Band minimum with Rashba spin–orbit coupling, in a rectangular lattice with plane group pg

A spin-½ particle in the infinite plane has H = p² + 0.5 p₁σy − 0.5 p₂σx + V, where p₁ and p₂ are the components of −i∇ along ∇x and across it (on the side of ∇y), and

V = −0.5 C₁ + 0.8 C₂ − 0.3 C₃
C₁ = cos x
C₂ = sin x sin y
C₃ = sin 2y

The coordinates are the phases bᵢ·r of the cell's reciprocal basis, so ∇² = ∂x² + 0.5∂y², with energies in units of ħ²b₁²/2m. Reciprocal vectors G = (h, j) have integer entries, and |G|² = h² + 0.5j². Bound its least energy E₁ over all Bloch vectors.

Bounds are rounded outwards (lower ones down, upper ones up), and squared distances are rounded up. Percentages come from the printed numbers.

Term by term V ≥ −(0.5×1 + 0.8×1 + 0.3×1) = −1.6, and subdividing the cell proves V ≥ v = −1.12. First bound E₀, the least energy of p² + V, whose eigenfunction is positive and so fully symmetric.

function | t = p² | mean square
f₁ = 1 | 0 | 1
f₂ = cos x | 1 | 1/2
f₃ = sin x sin y | 1.5 | 1/4
f₄ = sin 2y | 2 | 1/2
f₅ = cos x sin 2y | 3 | 1/4
f₆ = cos 2x | 4 | 1/2
f₇ = sin 2x sin y | 4.5 | 1/4

C₁f₁ = f₂
C₂f₁ = f₃
C₃f₁ = f₄
Vf₁ = −0.5 f₂ + 0.8 f₃ − 0.3 f₄
C₁f₂ = (1/2) f₁ + (1/2) f₆
C₂f₂ = (1/2) f₇
C₃f₂ = f₅
Vf₂ = −0.25 f₁ − 0.3 f₅ − 0.25 f₆ + 0.4 f₇

Orthogonal to f₁ and f₂, p² + V ≥ t + v ≥ 1.5 − 1.12 = 0.38. So E = −0.353 is a lower bound if the Schur complement of p² + V − E on f₁ and f₂ is nonnegative. Each other function lowers that by at most the product of its couplings over t + v − E, which leaves [[a, b], [b, c]], with
a = 0.353 − 0.16/0.733 − 0.045/1.233 ≥ 0.0982
c = 0.6765 − 0.0225/2.233 − 0.03125/3.233 − 0.04/3.733 ≥ 0.646
b = −0.25
As a > 0 and ac ≥ b², E₀ ≥ −0.353. From above, f₁ + u f₂ has energy (−0.5 u + 0.5 u²)/(1 + 0.5 u²), and u = 0.45 gives E₀ ≤ −0.112. More functions give −0.22772 ≤ E₀ ≤ −0.22771.

Without V the least energy is min [p² − 0.5 |p|] = −0.0625, so E₁ ≥ −1.1825. Multiplying the minimizing spinor plane wave by that eigenfunction gives E₁ ≤ E₀ − 0.0625 ≤ −0.2902. Completing squares, H = (p₁ + 0.25σy)² + (p₂ − 0.25σx)² − 0.125 + V. A gauge field, even a matrix one, can't bring the kinetic energy below that of the spinor's modulus, so this diamagnetic inequality gives E₁ ≥ E₀ − 0.125 ≥ −0.3528. Or give a share s of p² to the spin terms and the rest to V, and add the two parts' least energies. These rows include the best of s = 0.1, 0.2, …, 0.9:

s | spin part ≥ | lattice part ≥ | E₁ ≥
0.2 | −0.3125 | −0.2718 | −0.5843
0.4 | −0.1563 | −0.3343 | −0.4906
0.6 | −0.1042 | −0.4296 | −0.5338

V's symmetries, with the spin turned to match, and time reversal leave 1/4 of the zone, a quadrilateral with corners Γ = (0, 0), Y = (0, 1/2), X = (1/2, 0) and S = (1/2, 1/2). Keep 130 spinor waves, and use H ≥ p² − 0.5 |p| − 1.12 on the rest, with |p| ≥ |G| − max |k|, in a Schur complement at energy 0.4, to get a lower matrix. Cut the domain into cells, and let μ be the lower matrix's least eigenvalue at k, which is at most the lowest band there. For any point c, μ − |k − c|² is concave in k, so its least value at the corners bounds the whole cell. With rounded entries, eight triangles give E₁ ≥ −0.3328:

corners | μ there | c | squared distance to c | least difference
Γ, (0, 1/4), (1/4, 1/4) | −0.2677, −0.3130, −0.3112 | (0.12, 0.25) | 0.0457, 0.0144, 0.0169 | −0.3281
Γ, (1/4, 0), (1/4, 1/4) | −0.2677, −0.2992, −0.3112 | (0.19, 0.17) | 0.0506, 0.0181, 0.0068 | −0.3183
(0, 1/4), Y, (1/8, 3/8) | −0.3130, −0.3061, −0.3146 | (0.05, 0.35) | 0.0075, 0.0138, 0.0060 | −0.3206
(0, 1/4), (1/8, 3/8), (1/4, 1/4) | −0.3130, −0.3146, −0.3112 | (0.12, 0.25) | 0.0144, 0.0079, 0.0169 | −0.3281
(1/4, 0), X, (1/4, 1/4) | −0.2992, −0.2721, −0.3112 | (0.32, 0.17) | 0.0194, 0.0469, 0.0081 | −0.3193
(1/4, 1/4), Y, (1/4, 1/2) | −0.3112, −0.3061, −0.2949 | (0.13, 0.37) | 0.0216, 0.0254, 0.0229 | −0.3328
(1/4, 1/4), (1/4, 1/2), S | −0.3112, −0.2949, −0.2770 | (0.33, 0.33) | 0.0096, 0.0209, 0.0434 | −0.3208
(1/4, 1/4), X, S | −0.3112, −0.2721, −0.2770 | (0.36, 0.26) | 0.0122, 0.0534, 0.0484 | −0.3255

Ritz's value at about (0, 0.342), found by the bisection below, gives E₁ ≤ −0.316558. The slack is the distance to the best upper bound, as a share of E₀ − E₁ ≈ 0.0888. Now bisect the worst cell repeatedly, each half keeping its parent's bound if that is better. Here the corner values and distances aren't rounded.

method | E₁ ≥ | slack | time
diamagnetic | −0.3528 | 41% | –
sharing, s = 0.4 | −0.4906 | 196% | –
two triangles | −0.3699 | 60% | 26 ms
eight triangles | −0.3321 | 18% | 0.2 s
30 triangles | −0.3176 | 1.2% | 0.6 s
120 triangles | −0.316560 | 0.0023% | 2.4 s

So −0.316560 ≤ E₁ ≤ −0.316558. At Γ the band is at least −0.2677, so the minimum isn't there. The spin terms gain between 1.42 and 1.43 times what they do without V. At other couplings:

spin–orbit terms times | E₀ − E₁ | without V | a near-best k
0.5 | [0.0223, 0.0224] | 0.0156 | (0, 0.18)
1 | [0.0888, 0.0889] | 0.0625 | (0, 0.34)
1.5 | [0.2036, 0.2037] | 0.1406 | (0.50, 0.34)